Local energies for the quantum dimer model on a graph of twelve sites and 23 bonds

The bonds ⟨ij⟩ are 1–2, 1–3, 2–3, 2–4, 2–5, 3–5, 3–6, 3–7, 4–5, 4–8, 5–7, 5–8, 5–9, 6–7, 6–10, 7–9, 7–10, 7–11, 8–9, 9–11, 9–12, 10–11, 11–12. The states are the coverings of all sites by disjoint bonds. Each way of re-pairing two dimers has amplitude −t, and adds v to the energy of the covering that allows it. Enclose the lowest eigenvalue E₀ for
  (a) t = 2; v = −1
  (b) t = 2; v = 3
  (c) t = 3; v = −4

Bounds are rounded outwards (lower ones down, upper ones up). Percentages come from the rounded numbers as printed.

(a) No off-diagonal element is positive, so by Perron–Frobenius some ground state is nonnegative and has every symmetry. Up to the site permutation (1 12)(2 11)(3 9)(4 10)(5 7)(6 8), the amplitudes (with their weights) are ψ₁ on [1–2 3–5 4–8 6–7 9–12 10–11] (2), ψ₂ on [1–2 3–5 4–8 6–10 7–9 11–12] (1), ψ₃ on [1–2 3–5 4–8 6–10 7–11 9–12] (2), ψ₄ on [1–2 3–6 4–5 7–10 8–9 11–12] (1), ψ₅ on [1–2 3–6 4–8 5–7 9–12 10–11] (2), ψ₆ on [1–2 3–6 4–8 5–9 7–10 11–12] (2), ψ₇ on [1–2 3–7 4–8 5–9 6–10 11–12] (1), ψ₈ on [1–3 2–4 5–8 6–7 9–12 10–11] (1), ψ₉ on [1–3 2–4 5–8 6–10 7–11 9–12] (2), ψ₁₀ on [1–3 2–5 4–8 6–10 7–11 9–12] (1). The weight w counts the configurations that share an amplitude. H is symmetric for the squared norm Σ wψ², and ⟨H⟩ = Σ wψ(Hψ)/Σ wψ². On the amplitudes, H acts as
  (Hψ)₁ = −3ψ₁ − 2ψ₃ − 2ψ₅ − 2ψ₉
  (Hψ)₂ = −3ψ₂ − 4ψ₃ − 2ψ₇
  (Hψ)₃ = −2ψ₁ − 2ψ₂ − 3ψ₃ − 2ψ₁₀
  (Hψ)₄ = −2ψ₄ − 4ψ₆
  (Hψ)₅ = −2ψ₁ − ψ₅
  (Hψ)₆ = −2ψ₄ − 2ψ₆ − 2ψ₇
  (Hψ)₇ = −2ψ₂ − 4ψ₆ − 3ψ₇
  (Hψ)₈ = −2ψ₈ − 4ψ₉
  (Hψ)₉ = −2ψ₁ − 2ψ₈ − 3ψ₉ − 2ψ₁₀
  (Hψ)₁₀ = −4ψ₃ − 4ψ₉ − 4ψ₁₀
The row sums are −9, −9, −9, −6, −3, −6, −9, −6, −9, −12, so E₀ ≥ −12 (Gershgorin).

For any positive ψ, the lowest level is a weighted average of the entry-by-entry ratios Hψ/ψ, as the overlap of ψ with that nonnegative ground state shows. So the least ratio is a lower bound (Barta), while ⟨H⟩ is an upper bound. ψ = (3, 4, 4, 1, 1, 1, 2, 3, 4, 6) gives Hψ = (−27, −32, −38, −6, −7, −8, −18, −22, −36, −56), with ratios of about −9, −8, −9.5, −6, −7, −8, −9, −7.33, −9, −9.33. The least gives E₀ ≥ −19/2 = −9.5, and ⟨H⟩ = (−162 − 128 − 304 − 6 − 14 − 16 − 36 − 66 − 288 − 336)/(18 + 16 + 32 + 1 + 2 + 2 + 4 + 9 + 32 + 36) = −339/38 ≤ −8.9210.

ψ = (8, 9, 11, 2, 2, 2, 5, 7, 11, 17) gives Hψ = (−72, −81, −101, −12, −18, −18, −41, −58, −97, −156), with ratios of about −9, −9, −9.18, −6, −9, −9, −8.2, −8.29, −8.82, −9.18. The least gives E₀ ≥ −101/11 ≥ −9.1819, and ⟨H⟩ = (−1152 − 729 − 2222 − 24 − 72 − 72 − 205 − 406 − 2134 − 2652)/(128 + 81 + 242 + 4 + 8 + 8 + 25 + 49 + 242 + 289) = −2417/269 ≤ −8.9851.

Hence −9.1819 ≤ E₀ ≤ −8.9851, a gap of 3.9% of the trial energy's depth below the best unsymmetrized configuration (at −4). Numerically (uncertified) E₀ ≈ −9.0063, so the lower bound has 89% of the slack.

(b) Now
  (Hψ)₁ = 9ψ₁ − 2ψ₃ − 2ψ₅ − 2ψ₉
  (Hψ)₂ = 9ψ₂ − 4ψ₃ − 2ψ₇
  (Hψ)₃ = −2ψ₁ − 2ψ₂ + 9ψ₃ − 2ψ₁₀
  (Hψ)₄ = 6ψ₄ − 4ψ₆
  (Hψ)₅ = −2ψ₁ + 3ψ₅
  (Hψ)₆ = −2ψ₄ + 6ψ₆ − 2ψ₇
  (Hψ)₇ = −2ψ₂ − 4ψ₆ + 9ψ₇
  (Hψ)₈ = 6ψ₈ − 4ψ₉
  (Hψ)₉ = −2ψ₁ − 2ψ₈ + 9ψ₉ − 2ψ₁₀
  (Hψ)₁₀ = −4ψ₃ − 4ψ₉ + 12ψ₁₀
The row sums are 3, 3, 3, 2, 1, 2, 3, 2, 3, 4, so E₀ ≥ 1.

ψ = (3, 2, 2, 2, 6, 2, 2, 2, 2, 2) gives Hψ = (7, 6, 4, 4, 12, 4, 6, 4, 4, 8), with ratios of about 2.33, 3, 2, 2, 2, 2, 3, 2, 2, 4. The least gives E₀ ≥ 2, and ⟨H⟩ = (42 + 12 + 16 + 8 + 144 + 16 + 12 + 8 + 16 + 16)/(18 + 4 + 8 + 4 + 72 + 8 + 4 + 4 + 8 + 4) = 145/67 ≤ 2.1642.

ψ = (37, 17, 21, 18, 83, 17, 15, 24, 23, 18) gives Hψ = (79, 39, 45, 40, 175, 36, 33, 52, 49, 40), with ratios of about 2.14, 2.29, 2.14, 2.22, 2.11, 2.12, 2.2, 2.17, 2.13, 2.22. The least gives E₀ ≥ 175/83 ≥ 2.1084, and ⟨H⟩ = (5846 + 663 + 1890 + 720 + 29050 + 1224 + 495 + 1248 + 2254 + 720)/(2738 + 289 + 882 + 324 + 13778 + 578 + 225 + 576 + 1058 + 324) ≤ 2.1236.

Hence 2.1084 ≤ E₀ ≤ 2.1236, a gap of 1.7% of the trial energy's depth below the best unsymmetrized configuration (at 3). Numerically E₀ ≈ 2.1226, so the lower bound has 93% of the slack.

(c) Now
  (Hψ)₁ = −12ψ₁ − 3ψ₃ − 3ψ₅ − 3ψ₉
  (Hψ)₂ = −12ψ₂ − 6ψ₃ − 3ψ₇
  (Hψ)₃ = −3ψ₁ − 3ψ₂ − 12ψ₃ − 3ψ₁₀
  (Hψ)₄ = −8ψ₄ − 6ψ₆
  (Hψ)₅ = −3ψ₁ − 4ψ₅
  (Hψ)₆ = −3ψ₄ − 8ψ₆ − 3ψ₇
  (Hψ)₇ = −3ψ₂ − 6ψ₆ − 12ψ₇
  (Hψ)₈ = −8ψ₈ − 6ψ₉
  (Hψ)₉ = −3ψ₁ − 3ψ₈ − 12ψ₉ − 3ψ₁₀
  (Hψ)₁₀ = −6ψ₃ − 6ψ₉ − 16ψ₁₀
The row sums are −21, −21, −21, −14, −7, −14, −21, −14, −21, −28, so E₀ ≥ −28.

ψ = (2, 3, 3, 1, 1, 1, 2, 2, 3, 6) gives Hψ = (−45, −60, −69, −14, −10, −17, −39, −34, −66, −132), with ratios −22.5, −20, −23, −14, −10, −17, −19.5, −17, −22, −22. The least gives E₀ ≥ −23, and ⟨H⟩ = (−180 − 180 − 414 − 14 − 20 − 34 − 78 − 68 − 396 − 792)/(8 + 9 + 18 + 1 + 2 + 2 + 4 + 4 + 18 + 36) = −64/3 ≤ −21.3333.

ψ = (5, 6, 8, 1, 1, 1, 3, 3, 7, 15) gives Hψ = (−108, −129, −174, −14, −19, −20, −60, −66, −153, −330), with ratios of about −21.6, −21.5, −21.75, −14, −19, −20, −20, −22, −21.86, −22. The least gives E₀ ≥ −22, and ⟨H⟩ = (−1080 − 774 − 2784 − 14 − 38 − 40 − 180 − 198 − 2142 − 4950)/(50 + 36 + 128 + 1 + 2 + 2 + 9 + 9 + 98 + 225) = −305/14 ≤ −21.7857.

Hence −22 ≤ E₀ ≤ −21.7857, a gap of 3.7% of the trial energy's depth below the best unsymmetrized configuration (at −16). Numerically E₀ ≈ −21.8183, so the lower bound has 85% of the slack.